A one-dimensional mixture of two Bose gases with contact repulsion

Spinless particles fill an infinite line, with ħ = 1, total density 1 and pair potentials λc δ(x − x′). We bound the ground-state energy per particle, E, at λ = 0.02, 0.1, 1 and 5.

Species | Density | Mass | c with A | c with B
A (boson) | 0.5 | 1 | 3 | 2
B (boson) | 0.5 | 1 | 2 | 8

Bounds on E and e(γ) are rounded outwards (lower ones down, upper ones up). Gaps come from the printed numbers.

A Lieb–Liniger gas of density n, inverse mass μ and coupling g has the energy density μn³e(γ)/2, with γ = g/(μn). Here e rises from γ at weak coupling to π²/3, and is enclosed from its integral equation, at the unrounded γ. The lowest state of any symmetry is bosonic, so this is a lower bound for any set of species that share μ and g. Split H into such pieces, where the μ's of those that hold a species add to at most its 1/mass, and the g's of those that hold a pair to at most its λc. The pieces' energies add to a lower bound.

λ | Piece | n | μ | g | γ | e(γ) ≥ | Energy
0.02 | AB | 1 | 0.4 | 0.04 | 0.100 | 0.08722 | 0.017444
0.02 | A | 0.5 | 0.6 | 0.02 | 0.0667 | 0.05964 | 0.002237
0.02 | B | 0.5 | 0.6 | 0.12 | 0.400 | 0.3029 | 0.011359
So E ≥ 0.03104.
0.1 | AB | 1 | 0.45 | 0.2 | 0.444 | 0.3313 | 0.07454
0.1 | A | 0.5 | 0.55 | 0.1 | 0.364 | 0.2790 | 0.00959
0.1 | B | 0.5 | 0.55 | 0.6 | 2.18 | 1.111 | 0.03819
So E ≥ 0.1223.
1 | AB | 1 | 0.75 | 2 | 2.67 | 1.260 | 0.4725
1 | A | 0.5 | 0.25 | 1 | 8.00 | 2.146 | 0.0335
1 | B | 0.5 | 0.25 | 6 | 48.0 | 3.032 | 0.0474
So E ≥ 0.553.
5 | AB | 1 | 1 | 10 | 10.0 | 2.310 | 1.1550
So E ≥ 1.155. Unused coupling: AA 5, BB 30.

From above, a group of species shares one Lieb–Liniger wavefunction, with μ averaged over its particles and g over its pairs. Groups that overlap are independent, and add the mean field λc n n′ for each two of their species.

λ | Group | n | μ | g | γ | e(γ) ≤ | Energy
0.02 | A | 0.5 | 1 | 0.06 | 0.120 | 0.1033 | 0.006456
0.02 | B | 0.5 | 1 | 0.16 | 0.320 | 0.2498 | 0.015613
Mean field adds 0.010000, so E ≤ 0.03207.
0.1 | A | 0.5 | 1 | 0.3 | 0.600 | 0.4259 | 0.02662
0.1 | B | 0.5 | 1 | 0.8 | 1.60 | 0.9024 | 0.05640
Mean field adds 0.05000, so E ≤ 0.1331.
1 | AB | 1 | 1 | 3.75 | 3.75 | 1.532 | 0.7660
So E ≤ 0.766.
5 | AB | 1 | 1 | 18.75 | 18.8 | 2.693 | 1.3465
So E ≤ 1.347.

Method | λ = 0.02 | λ = 0.1 | λ = 1 | λ = 5
E ≥, pieces of one species (0.02 s per λ) | 0.02206 | 0.0830 | 0.282 | 0.376
E ≥, pieces of up to two species (0.02 s) | 0.03104 | 0.1223 | 0.553 | 1.155
E ≤, all independent | 0.03207 | 0.1331 | 0.783 | 2.877
E ≤, one group | 0.03333 | 0.1433 | 0.766 | 1.347
E ≤, all apart | 0.04458 | 0.1833 | 0.850 | 1.384
E ≤, best grouping | 0.03207 | 0.1331 | 0.766 | 1.347
best gap/upper bound | 3.2% | 8.1% | 28% | 14%